Torsional levels of thiophene-3-carbaldehyde

Let φ be the C(also bonded to H and S)–C–C–O dihedral angle of thiophene-3-carbaldehyde (SMILES O=Cc1ccsc1). In cm⁻¹, on 2π-periodic functions,

H = −(d/dφ)F(d/dφ) + V, F = 1.91 + 0.09 cos φ + 0.08 cos 2φ,
V = 1497 + 57 cos φ − 1412 cos 2φ + 50 cos 3φ + 22 cos 4φ.

V was fitted to MP2/def2-TZVP energies along a relaxed scan (rms error 4 cm⁻¹), and F to the inverse reduced moment of inertia; the rounded numbers define H. Let E₀ < E₁ < … be the levels whose states are even in φ. Bound the ground level E₀ and the spacings above it, and find what they prove about the shape of thiophene-3-carbaldehyde. All claims are about this model, not about experiment.

Bounds, including derived ones, the tabulated min U and any figure marked "at least", are rounded outwards (lower ones down, upper ones up). Percentages come from the printed numbers.

Between 0° and 180°, V peaks at 91° (2931.7). The well at 0° has V = 214.000 and V″ = 4789.00, so its harmonic quantum is √(2·2.08000·4789.00) = 141.146 and its harmonic ground level 284.573. The well at 180° has V = 0.000 and V″ = 5803.00, so its harmonic quantum is √(2·1.90000·5803.00) = 148.497 and its harmonic ground level 74.249.

For any S(φ), Barta's inequality with exp S gives E₀ ≥ min U, where U = V − (FS′)′ − FS′². A cosine series S makes U a polynomial in cos φ, whose minimum is checked by Sturm's theorem.

S = −36.96 cos φ gives U ≈ 219.75 − 42.85 cos φ − 165.40 cos 2φ + 76.30 cos 3φ + 49.32 cos 4φ, with the minima 70.48 at 36° and 70.22 at 180°.

S = −37.729 cos φ + 0.262 cos 2φ gives a U with the minima 73.749 at 37° and 73.621 at 174°.

S = −38.820501 cos φ + 0.511611 cos 2φ + 0.2291047 cos 3φ gives a U with the minima 73.729667 at 81°, 73.729505 at 169° and 73.729505 at 180°.

cosines in S | best min U found | distance to the upper bound 73.729605, relative to the zero-point energy 73.7 | time
1 | 70.2 | 4.8% | 70 ms
2 | 73.62 | 0.15% | 100 ms
3 | 73.729505 | 0.00014% | 200 ms

Excited levels need another argument. Keep cos mφ for m ≤ M. Within the omitted waves H ≥ 1.81m², and only the first 4 of them couple back, so a finite matrix bounds every level from below. That floor passes E₁ only from m ≈ √(284.1/1.81) = 12.5. The upper ends are Ritz values, and the results after this table use M = 36. Rows that would repeat the one above are left out.

M | E₀ | E₁ | time
6 | [−288, 141] | [−199, 336] | 8 ms
12 | [−75, 77] | [32, 286] | 10 ms
18 | [73.56, 73.77] | [260, 285] | 20 ms
24 | [73.72950, 73.72967] | [284.067509, 284.067527] | 20 ms
30 | [73.729604, 73.729605] | [284.067521, 284.067522] | 30 ms

In this table Barta's bound with 3 cosines is passed at M = 30. The lowest harmonic level, 74.249, is too high by at least 0.51.

With E₁ in [284.067521, 284.067522], the spacing E₁ − E₀ is 210.33 to 210.34. The same truncation works in the other sector, where the bounds are subtracted before rounding. Among sin mφ, the lowest level is 146.63 to 146.64 above E₀. E₀ is about 2858.0 below the lowest peak, at 91°.

Which levels belong to the well at 0°? A Ritz vector's residual, over the certified distance to the neighbouring levels, bounds the error in any probability (Davis–Kahan), here by 4×10⁻⁷. The weights from 0° to 91°, with its symmetric images, are:

level | energy | weight
E₀ | [73.729604, 73.729605] | ≤ 0.001
E₁ | [284.067521, 284.067522] | ≥ 0.999

So E₁ is the first of these levels to lie mostly in that range, and it is below the well's rim, 2931.7. That conformer of thiophene-3-carbaldehyde is 210.33 to 210.34 cm⁻¹ above the ground level. Against the well at 180°, the minima alone would say 214.00, and the harmonic levels 210.32.

Gaps and ratios use the printed bounds unless stated. Intermediate decimals and uncertified values are each rounded from full precision.